A sum of squares for the Ising model in a tilted field on a star with six arms

Each site has a spin ½ with Pauli matrices X, Y, Z, and a string is a product of these. Enclose the lowest eigenvalue E₀ of
  (a) H = Z₁Z₂ + Z₁Z₃ + Z₁Z₄ + Z₁Z₅ + Z₁Z₆ + Z₁Z₇ − X₁ − 2X₂ − 2X₃ − 2X₄ − 2X₅ − 2X₆ − 2X₇ − Z₁ − Z₂ − Z₃ − Z₄ − Z₅ − Z₆ − Z₇
  (b) H = Z₁Z₂ + Z₁Z₃ + Z₁Z₄ + Z₁Z₅ + Z₁Z₆ + Z₁Z₇ − 3X₁ − 3X₂ − 3X₃ − 3X₄ − 3X₅ − 3X₆ − 3X₇ − Z₁ − Z₂ − Z₃ − Z₄ − Z₅ − Z₆ − Z₇

Bounds are rounded outwards (lower ones down, upper ones up). Unless stated otherwise, percentages come from the rounded numbers as printed.

(a) Giving each term its own lowest eigenvalue, E₀ ≥ −26. The aim is to write the energy as a constant plus squares A†A, whose means cannot be negative. H is unchanged by the site permutations (2 3 4 5 6 7) and (2 3). Average the ground state over the group that these generate, and write ≃ between operators that then have equal means. Then H ≃ 6Z₁Z₂ − X₁ − 12X₂ − Z₁ − 6Z₂. In A†A, two strings with real coefficients leave a cross term only if they commute, and a relative factor i reverses that. Take
  A₁ = 1 − 3Z₁ − 6Z₆ + iY₁ + 4iY₆
    A₁†A₁ = 63 − 6Z₁ − 12Z₆ + 36Z₁Z₆ − 6X₁ − 48X₆ + 8Y₁Y₆ ≃ 63 − 6Z₁ − 12Z₂ + 36Z₁Z₂ − 6X₁ − 48X₂ + 8Y₁Y₂
  A₂ = 7 − 9Z₇ − 3iY₁ + 8iY₇ + 3iY₁Z₇
    A₂†A₂ = 212 − 144Z₇ − 144X₇ − 48Y₁Y₇ ≃ 212 − 144Z₂ − 144X₂ − 48Y₁Y₂
Let W = 6A₁†A₁ + A₂†A₂, and compare it with the energy term by term:
operator | coefficient in W | in 36H
Z₁Z₂ | 6·36 = 216 | 216
X₁ | 6·(−6) = −36 | −36
X₂ | 6·(−48) − 144 = −432 | −432
Z₁ | 6·(−6) = −36 | −36
Z₂ | 6·(−12) − 144 = −216 | −216
Y₁Y₂ | 6·8 − 48 = 0 | 0
1 | 6·63 + 212 = 590 | 0
So 36H ≃ W − 590. As ⟨W⟩ ≥ 0, E₀ ≥ −295/18 ≥ −16.3889.

For an upper bound, take these blocks side by side (unnormalized, with Z = 1 on ↑):
  |↑↑⟩ + |↑↓⟩ + 7|↓↑⟩ + 3|↓↓⟩ on sites 1 and 6, with ⟨X₁⟩ = 1/3, ⟨Z₁⟩ = −14/15, ⟨X₆⟩ = 11/15, ⟨Z₆⟩ = 2/3, ⟨Z₁Z₆⟩ = −2/3
  2|↑⟩ + |↓⟩ on site 2, with ⟨X₂⟩ = 4/5, ⟨Z₂⟩ = 3/5
  2|↑⟩ + |↓⟩ on site 3, with ⟨X₃⟩ = 4/5, ⟨Z₃⟩ = 3/5
  2|↑⟩ + |↓⟩ on site 4, with ⟨X₄⟩ = 4/5, ⟨Z₄⟩ = 3/5
  2|↑⟩ + |↓⟩ on site 5, with ⟨X₅⟩ = 4/5, ⟨Z₅⟩ = 3/5
  2|↑⟩ + |↓⟩ on site 7, with ⟨X₇⟩ = 4/5, ⟨Z₇⟩ = 3/5
A term's mean is the product of its parts' means in the blocks. This gives ⟨H⟩ = (−14/15)·(3/5) + (−14/15)·(3/5) + (−14/15)·(3/5) + (−14/15)·(3/5) − 2/3 + (−14/15)·(3/5) − 1/3 − 2·(4/5) − 2·(4/5) − 2·(4/5) − 2·(4/5) − 2·(11/15) − 2·(4/5) + 14/15 − 3/5 − 3/5 − 3/5 − 3/5 − 2/3 − 3/5 = −16.

Hence −16.3889 ≤ E₀ ≤ −16, a gap of 2.4% of the trial energy's depth below the spectrum's mean (at 0). Numerically (uncertified) E₀ ≈ −16.1679, so the lower bound has 57% of the slack. Of the unrounded lower bound's slack in the ground state, in shares rounded to add up, the squares in turn hold 27%, 73%.

(b) Term by term, E₀ ≥ −34. Average as before. Then H ≃ 6Z₁Z₂ − 3X₁ − 18X₂ − Z₁ − 6Z₂. Take
  A₁ = 12Z₁Z₇ + 2X₇ − 6Z₁ − Z₇ − iY₁Z₂ + iY₁Z₇ − 12iZ₁Y₇
    A₁†A₁ = 331 − 144Z₇ − 24Z₁ − 24X₁Z₂Z₇ + 24X₁ − 288X₇ + 4Y₁Y₇ + 60Z₁Z₇ + 12X₁Z₂ − 12X₁Z₇ − 2Z₂Z₇ − 24X₁X₇ ≃ 331 − 144Z₂ − 24Z₁ − 24X₁Z₂Z₃ + 24X₁ − 288X₂ + 4Y₁Y₂ + 60Z₁Z₂ − 2Z₂Z₃ − 24X₁X₂
  A₂ = 9 + 3Z₁Z₂ − 5X₁ − 3X₂ − iY₁Z₂ + 2iY₁Z₃ + iY₁Z₄ + iZ₁Y₆ + iY₁Z₇
    A₂†A₂ = 132 + 44Z₁Z₂ − 96X₁ − 54X₂ + 12X₁Z₂Z₃ + 6X₁Z₂Z₄ + 6X₁Z₂Z₇ + 30X₁X₂ + 20Z₁Z₃ + 10Z₁Z₄ − 10Y₁Y₆ + 10Z₁Z₇ + 6Y₁Y₂ − 4Z₂Z₃ − 2Z₂Z₄ − 2Z₂Z₇ + 4Z₃Z₄ + 4Z₃Z₇ + 2Z₄Z₇ ≃ 132 + 84Z₁Z₂ − 96X₁ − 54X₂ + 24X₁Z₂Z₃ + 30X₁X₂ − 4Y₁Y₂ + 2Z₂Z₃
Let W = A₁†A₁ + A₂†A₂:
operator | in W | in 24H
Z₁Z₂ | 60 + 84 = 144 | 144
X₁ | 24 − 96 = −72 | −72
X₂ | −288 − 54 = −342 | −432
Z₁ | −24 | −24
Z₂ | −144 | −144
X₁Z₂Z₃ | −24 + 24 = 0 | 0
Y₁Y₂ | 4 − 4 = 0 | 0
Z₂Z₃ | −2 + 2 = 0 | 0
X₁X₂ | −24 + 30 = 6 | 0
1 | 331 + 132 = 463 | 0
So 24H ≃ W − 463 − 90X₂ − 6X₁X₂. As ⟨W⟩ ≥ 0 and no string's mean exceeds 1 in size, E₀ ≥ (−463 − 90 − 6)/24 = −559/24 ≥ −23.2917.

For an upper bound, take these blocks side by side:
  3|↑↑⟩ + 2|↑↓⟩ + 5|↓↑⟩ + 3|↓↓⟩ on sites 1 and 6, with ⟨X₁⟩ = ⟨X₆⟩ = 42/47, ⟨Z₁⟩ = −21/47, ⟨Z₆⟩ = 21/47, ⟨Z₁Z₆⟩ = −11/47
  3|↑⟩ + 2|↓⟩ on site 2, with ⟨X₂⟩ = 12/13, ⟨Z₂⟩ = 5/13
  3|↑⟩ + 2|↓⟩ on site 3, with ⟨X₃⟩ = 12/13, ⟨Z₃⟩ = 5/13
  3|↑⟩ + 2|↓⟩ on site 4, with ⟨X₄⟩ = 12/13, ⟨Z₄⟩ = 5/13
  3|↑⟩ + 2|↓⟩ on site 5, with ⟨X₅⟩ = 12/13, ⟨Z₅⟩ = 5/13
  3|↑⟩ + 2|↓⟩ on site 7, with ⟨X₇⟩ = 12/13, ⟨Z₇⟩ = 5/13
This gives ⟨H⟩ = (−21/47)·(5/13) + (−21/47)·(5/13) + (−21/47)·(5/13) + (−21/47)·(5/13) − 11/47 + (−21/47)·(5/13) − 3·(42/47) − 3·(12/13) − 3·(12/13) − 3·(12/13) − 3·(12/13) − 3·(42/47) − 3·(12/13) + 21/47 − 5/13 − 5/13 − 5/13 − 5/13 − 21/47 − 5/13 ≤ −22.2242.

Hence −23.2917 ≤ E₀ ≤ −22.2242, a gap of 4.8% of the trial energy's depth below the spectrum's mean (at 0). Numerically E₀ ≈ −22.5618, so the lower bound has 68% of the slack. The squares hold 24%, 25%, and the leftover terms 51%.